²¹F in the d5/2–s1/2–d3/2 shell model with a surface delta force, spin 7/2

²¹F is modelled as one proton and four neutrons outside an inert ¹⁶O core, in the finite basis of the orbits 0d5/2, 1s1/2 and 0d3/2 at ε = 0, 0.9 and 5.1 MeV. They interact only through the surface delta force −4πA δ(Ω₁₂), with all radial integrals set to 1 and A = 0.7 MeV. Bound E, the lowest of the 159 levels with spin I = 7/2.

Bounds are rounded outwards (lower ones down, upper ones up). Gaps come from the printed numbers, and each set of other percentages is rounded to sum to 100%, counting any unlisted rest.

Diagonal elements of the interaction V, in MeV:
d5/2–d5/2, J = 0…5: −2.10, −1.14, −0.48, −0.64, −0.20, −1.00
d5/2–s1/2, J = 2, 3: −0.56, −1.40 (T = 0) and −0.84, 0 (T = 1)
d5/2–d3/2, J = 1…4: −2.52, −1.00, −0.52, −1.00 (T = 0) and 0, −0.24, 0, −0.80 (T = 1)
s1/2–s1/2, J = 0, 1: −0.70, −0.70
s1/2–d3/2, J = 1, 2: −1.40, −0.84 (T = 0) and 0, −0.56 (T = 1)
d3/2–d3/2, J = 0…3: −1.40, −0.84, −0.28, −0.84
Between J = 0 pairs in d5/2, s1/2, d3/2, V ≈ [−2.10, −1.21, −1.71; −1.21, −0.70, −0.99; −1.71, −0.99, −1.40].

Average over all determinants of protons (d5/2)¹, neutrons (d5/2)⁴. Pair counts times means of the unrounded V, isospin 0 then 1, are (7/3)·(−0.900) + (23/3)·(−0.420) for d5/2–d5/2. With Σε = 0, this centroid, taken without regard to spin, is −5.32.

H is the sum over 10 pairs of V + (ε₁ + ε₂)/4, whose lowest eigenvalues, with their (J, T), are at least −3.535 (0, 1), −3.387 (1, 0), −2.120 (3, 0) and −1.786 (2, 1). So E ≥ 10·(−3.535) ≥ −35.35. By Sasaki's bound one pair state holds at most (5 − 1)/2 = 2 pairs, so filling the multiplets gives E ≥ 6·(−3.535) + 4·(−3.387) ≥ −34.76.

Minimizing ⟨H⟩ over two-body density matrices that obey necessary conditions gives a lower bound. Coupled to good angular momentum, the matrix has 63 entries, with ⟨I²⟩ = 63/4 (which fixes the spin only on average) and ⟨T²⟩ ≥ 15/4. D, Q and G require ⟨O†O⟩ ≥ 0 for O = aa, a†a† and a†a, and T1 and T2 require ⟨O†O + OO†⟩ ≥ 0 for a†a†a† and a†a†a, in blocks labelled by the rank and isospin of O. Where a row's optimum clearly violates a block not yet imposed, one is named. The last row gives up isospin averaging, to fix exactly Z = 1 valence proton.
conditions | blocks, largest size | E ≥ | gap | violated eigenvalue | time
D | 10, 5 | −21.92 | 609% | G(1, 0): −0.89 | 40 ms
DQ | 20, 5 | −21.92 | 609% | G(1, 0): −0.89 | 70 ms
DG | 22, 8 | −12.90 | 224% | T2(5/2, 1/2): −0.088 | 0.1 s
DQG | 32, 8 | −12.90 | 224% | T2(5/2, 1/2): −0.088 | 0.1 s
+T1 | 45, 22 | −12.90 | 224% | T2(5/2, 1/2): −0.088 | 0.3 s
+T2 | 60, 66 | −11.60 | 168% | – | 1 s
+sharp Z | 64, 130 | −9.77 | 90% | – | 28 s
From above, diagonalization (402 states, 70 ms) gives −7.66. So −9.77 ≤ E ≤ −7.66 MeV, with the lower bound from the +sharp Z row, whose own certificate isn't printed. Gaps to that upper bound are shares of 2.34 MeV, the trial state's gain below the centroid.

In the trial state, the DQG certificate's squares make up its gap of 5.24 MeV (D 57%, G 43%). Of its 12 G blocks, these matter most. Listed, from unrounded values, are the lowest eigenvalue at the DQ optimum, the MeV lost if the block is dropped, its squares' value in the trial state, and the main transitions in its leading square.
block | eigenvalue | loss | value | transitions
(3, 0) | −0.42 | 1.7 | 1.31 | 55% d5/2→d5/2, 21% d3/2→d5/2, 13% s1/2→d5/2
(1, 0) | −0.89 | 1.5 | 0.38 | 59% d3/2→d5/2, 29% d3/2→d3/2, 8% s1/2→s1/2
(2, 0) | −0.42 | 0.16 | 0.48 | 75% d3/2→s1/2, 9% d3/2→d5/2, 8% s1/2→d3/2

The orbits' occupations (uncertified), and the number of pairs in the fullest J = 0 isotriplet:
optimum | d5/2 | s1/2 | d3/2 | pairs
DQ | 3.08 | 1.19 | 0.73 | 5.88
DQG | 3.67 | 0.97 | 0.37 | 0.94
+T1 | 3.67 | 0.97 | 0.37 | 0.94
+T2 | 3.75 | 0.96 | 0.28 | 1.15
diagonalization | 3.73 | 1.11 | 0.16 | 0.67

With ⟨H⟩ ≤ −7.66 added, the last rung proves that the lowest state has, on average, 2.53 to 4.99 nucleons in d5/2, 0.00 to 2.22 in s1/2 and 0.00 to 1.00 in d3/2.